Young-diagram inequalities for an SU(3) strip with two sites, two triangles and four squares per cell

For each n ∈ ℤ, the sites aₙ and bₙ have three states (colours), P swaps two sites, and

H = Σₙ [P(aₙ, bₙ) + P(aₙ, aₙ₊₁) + P(bₙ, bₙ₊₁) + P(aₙ, bₙ₊₁) + P(bₙ, aₙ₊₂)].

Bound the ground-state energy per cell, e, in exact rationals.

Bounds and percentage ranges are rounded outwards (lower ends down, upper ends up), but values after ≈ are rounded to the nearest. The gap and percentages come from the printed bounds.

Averaged over n, let x = ⟨P(aₙ, bₙ)⟩, y = ⟨P(aₙ, aₙ₊₁) + P(bₙ, bₙ₊₁)⟩/2, z = ⟨P(aₙ, bₙ₊₁)⟩ and u = ⟨P(bₙ, aₙ₊₂)⟩, so that e = x + 2y + z + u. A block here is two groups of sites, with one coupling inside each and one between them. The sum P(A) of all swaps in a group equals Σ(column − row) over the boxes of its Young diagram, which has at most three rows and is written by row lengths. The swaps across are P(A; B) = P(A ∪ B) − P(A) − P(B), and α⊗β → γ gives the diagrams of A, B and A ∪ B. A block's lowest level, averaged over its images under the lattice's symmetries, is a linear inequality on the means, and a linear program combines these.

Single bonds give x ≥ −1, y ≥ −1, z ≥ −1 and u ≥ −1, so e ≥ −1 − 2 − 1 − 1 = −5. Such blocks of three gain nothing in x, y, z and u alone.

Blocks of four sites:
- P(a₁, b₂; b₁, a₂) is least for [11]⊗[2] → [211], at −2 + 1 − 1 = −2, tied with [2]⊗[11] → [211] and [2]⊗[2] → [22], so x + y ≥ −1 (the last optimum had −2).
- P(a₁, a₂, a₄; b₂) is least for [21]⊗[1] → [211], at −2 − 0 = −2, so x + z + u ≥ −2 (was −3).
- P(a₁, b₃; a₂, b₂) is least for [11]⊗[2] → [211], at −2 + 1 − 1 = −2, tied with [2]⊗[11] → [211] and [2]⊗[2] → [22], so y + z ≥ −1 (was −2).
- P(b₁, a₄; b₂, a₃) is least for [11]⊗[2] → [211], at −2 + 1 − 1 = −2, tied with [2]⊗[11] → [211] and [2]⊗[2] → [22], so y + u ≥ −1 (was −2).
Then e = (2/3)(x + y) + (1/3)(x + z + u) + (2/3)(y + z) + (2/3)(y + u) ≥ −2/3 − 2/3 − 2/3 − 2/3 = −8/3 ≈ −2.6667. An optimal point is x = −2/3, y = −1/3, z = −2/3, u = −2/3.

Blocks of five sites:
- P(a₁, b₁, a₂, a₄; b₂) is least for [22]⊗[1] → [221], at −2 − 0 = −2, tied with [31]⊗[1] → [311], so x + y + z + u ≥ −2 (was −7/3).
Then e = (1/2)(x + y) + (1/2)(x + y + z + u) + (1/2)(y + z) + (1/2)(y + u) ≥ −1/2 − 1 − 1/2 − 1/2 = −5/2 = −2.5. An optimal point is x = −1/2, y = −1/2, z = −1/2, u = −1/2.

Blocks of six sites:
- P(a₁, b₁, a₂, b₃, a₄; b₂) is least for [32]⊗[1] → [321], at 0 − 2 = −2, tied with [41]⊗[1] → [411], so x + 2y + z + u ≥ −2 (was −5/2).
Then e = (x + 2y + z + u) ≥ −2. An optimal point is x = −1, y = 0, z = 0, u = −1.

All two-group blocks of up to six among seven consecutive sites (ordered a₁, b₁, a₂, …), with 9 unknowns, stay at −2.

From above, take products of antisymmetrized blocks. A swap is −1 inside one, and between blocks its mean is the chance of equal colours. Periods of 1, 2, 3 and 4 cells were searched.
- Single sites, repeated every three cells: give colour 1 to a₁, b₃, colour 2 to b₁, a₂ and colour 3 to b₂, a₃. Then x = 0, y = 0, z = 0 and u = 0, so e ≤ 0.
- Pairs, repeated every three cells: antisymmetrize b₁b₂ in colours {1, 2} and a₂a₃ in colours {1, 2}; give colour 3 to a₁, b₃. Then x = (2×0 + 1/2)/3 = 1/6, y = (4×0 − 2×1)/6 = −1/3, z = (2×0 + 1/2)/3 = 1/6 and u = (1/2 + 2×0)/3 = 1/6, so e ≤ −1/6 ≈ −0.1667.
- Up to three sites, repeated every three cells: antisymmetrize a₁b₁b₂ in a singlet and a₂a₃b₃ in a singlet. Then x = (−2×1 + 1/3)/3 = −5/9, y = (4×1/3 − 2×1)/6 = −1/9, z = (−2×1 + 1/3)/3 = −5/9 and u = 1/3, so e ≤ −1.

Numerically, weighted clusters of 9 sites certify e ≥ −1.848 (2 s), and a matrix-product state of bond dimension 32 certifies e ≤ −1.515 (3 s). The gap between the rational bounds −2 and −1 is 1.00, about 31% of the best upper bound's depth below the infinite-temperature energy of 5/3. By the numerical bounds, the rational lower bound's own error is 15 to 49% of that gap.

The matrix-product state has x = −0.536, y = −0.262, z = −0.328 and u = −0.127 (uncertified).

With coupling J on the u bonds, e = x + 2y + z + Ju. The inequalities above give:

J | optimal x, y, z, u | e ≥
0 to 1 | −4/5, −1/5, −4/5, 0 | −2
1 to 4 | −1, 0, 0, −1 | −1 − J